A two-dimensional donor in a disc with a magnetic field: Temple and Lehmann bounds

In effective atomic units, H = ½(−i∇ + A)² − 2/r acts in the 2D continuum region r < 4, with ψ = 0 at r = 4. The vector potential A_φ = 0.125r describes a uniform field B = 0.25. States go as e^(imφ). Enclose E, the lowest level with m = 1. Levels are counted within that sector.

Bounds, including intermediate ones, are rounded outwards (lower ones down, upper ones up). Gaps and percentages come from the printed numbers.

If E < ρ ≤ E₂, the second level, then (H − E)(H − ρ) ≥ 0. That gives Temple's E ≥ ⟨H⟩ − variance/(ρ − ⟨H⟩) whenever ⟨H⟩ < ρ. Here ½(m/r + A_φ)² = 0.5/r² + 0.125 + 0.0078125r². The terms 0.125 + 0.0078125r² are at least 0.125. Removing the wall at r = 4 lowers every level, to the Coulomb level n = 1 + 3/2 = 5/2, so E₂ ≥ −2²/(2·2.5²) + 0.125 = −0.1950. A share 0.76 of the kinetic energy holds −2/r above its level n = 3/2, −(8/9)/0.76. The other 0.24 sees the empty cavity, whose second level exceeds 1.538, so E₂ ≥ 0.24·1.538 − (8/9)/0.76 + 0.125 ≥ −0.6755. The tangent 2/r ≤ (15/32)/r² + 32/15 turns the empty cavity's Bessel order 1 into 1/4. That function's second positive zero exceeds 5.906, so E₂ ≥ 5.906²/32 − 32/15 + 0.125 ≥ −0.9184. Rounding down, take ρ = −0.2.

Put r = 4x and write the radial function as r f(x). On 0 < x < 1,
  Hf = [−x f″ − 3f′ − (16 − 4x − 4x³)f]/(32x).
The measure is x³ dx, and f needs f(1) = 0. The first four basis functions are
  f₁ = 1 − x,  Hf₁ = −(13/32)/x + 5/8 − (1/8)x + (1/8)x² − (1/8)x³
  f₂ = x − x²,  Hf₂ = −(3/32)/x − 1/4 + (5/8)x − (1/8)x² + (1/8)x³ − (1/8)x⁴
  f₃ = x² − x³,  Hf₃ = −1/4 − (1/32)x + (5/8)x² − (1/8)x³ + (1/8)x⁴ − (1/8)x⁵
  f₄ = x³ − x⁴,  Hf₄ = −(15/32)x + (1/4)x² + (5/8)x³ − (1/8)x⁴ + (1/8)x⁵ − (1/8)x⁶
i, j | ⟨fᵢ, fⱼ⟩ | ⟨fᵢ, Hfⱼ⟩ | ⟨Hfᵢ, Hfⱼ⟩
1, 1 | 1/60 | −27/4480 | 4819/645120
1, 2 | 1/105 | −79/40320 | 10697/2365440
2, 2 | 1/168 | −1/40320 | 9131/2365440
1, 3 | 1/168 | −11/20160 | 16579/4730880
2, 3 | 1/252 | 19/31680 | 102101/26357760
3, 3 | 1/360 | 41/42240 | 408389/92252160
1, 4 | 1/252 | 1/221760 | 115943/36900864
2, 4 | 1/360 | 29/36960 | 741989/184504320
3, 4 | 1/495 | 4057/3843840 | 451811/92252160
4, 4 | 1/660 | 12877/11531520 | 517507/92252160

Alone, f₁ has ⟨H⟩ = −81/224 ≈ −0.362 and variance 0.3174. Subtracting 0.3174/0.162 ≈ 1.96 gives E ≥ −2.33.
The 2×2 secular equation 6912ε² − 840ε − 2999 = 0 has roots −0.60073 and 0.72226 (rounded up), so E ≤ −0.60073. Lehmann's vector, which maximizes the Temple bound, is near
  f = 3f₁ − 2f₂ = 3 − 5x + 2x²,
  Hf = −(33/32)/x + 19/8 − (13/8)x + (5/8)x² − (5/8)x³ + (1/4)x⁴,
with ⟨H⟩ = −1243/2400 ≈ −0.5179 and variance 0.20894. Subtracting 0.20894/0.3179 ≈ 0.6573 gives E ≥ −1.176.
The 3×3 secular equation 1486848ε³ − 3455232ε² − 1780904ε + 980481 = 0 has roots −0.70456, 0.34936 and 2.6791 (rounded up), so E ≤ −0.70456. Lehmann's vector is near
  f = 6f₁ − 11f₂ + 6f₃ = 6 − 17x + 17x² − 6x³,
  Hf = −(45/32)/x + 5 − (125/16)x + (47/8)x² − (23/8)x³ + (17/8)x⁴ − (3/4)x⁵,
with ⟨H⟩ = −19889/30096 ≈ −0.6609 and variance 0.14435. Subtracting 0.14435/0.4609 ≈ 0.3132 gives E ≥ −0.975.
The 4×4 secular equation ε⁴ − 7.33894ε³ + 7.59034ε² + 6.32315ε − 2.56441 ≈ 0 has roots −0.72980, 0.31931, 1.8725 and 5.8770 (rounded up), so E ≤ −0.72980. Lehmann's vector is near
  f = 14f₁ − 43f₂ + 50f₃ − 20f₄ = 14 − 57x + 93x² − 70x³ + 20x⁴,
  Hf = −(53/32)/x + 7 − (333/16)x + (267/8)x² − (207/8)x³ + (113/8)x⁴ − (35/4)x⁵ + (5/2)x⁶,
with ⟨H⟩ ≈ −0.7174 and variance 0.04900. Subtracting 0.04900/0.5174 ≈ 0.0947 gives E ≥ −0.8121.

More polynomials close the gap, which is given relative to Δ = E₂ − E ≈ 1.05:
functions | Ritz upper | Temple with Ritz's vector | Lehmann lower | gap/Δ | seconds
1 | −0.3 | −2.4 | −2.4 | 2.0 | 0.001
2 | −0.60 | −1.45 | −1.15 | 0.52 | 0.003
3 | −0.70 | −1.09 | −0.96 | 0.25 | 0.003
4 | −0.729 | −0.825 | −0.803 | 0.070 | 0.004
6 | −0.73337 | −0.73434 | −0.73395 | 5.5e-4 | 0.009
8 | −0.7333922 | −0.7333944 | −0.7333933 | 1.0e-6 | 0.01
11 | −0.733392242758 | −0.733392242798 | −0.733392242774 | 1.5e-11 | 0.02

The lower bound that each floor gives, with four functions (the last is min Hψ/ψ for a polynomial with one node):
floor | ρ | Lehmann
free atom | −0.195 | −0.8018
shared kinetic energy | −0.6755 | −1.4601
inverse-square tangent | −0.9184 | no bound
local energy | 0.31 | −0.7572
At ρ = −0.2, raising the lower bound from −0.803 to −0.733392242774 closes 94% of the 4-function gap.

The sector's lowest level of H + gr² is concave in g, with slope ⟨r²⟩. Local-energy bounds put it above −0.7310535 at g = 0.001, above −0.7357394 at g = −0.001 and below −0.7333922 at g = 0. The two chords give 2.3387 ≤ ⟨r²⟩ ≤ 2.3472.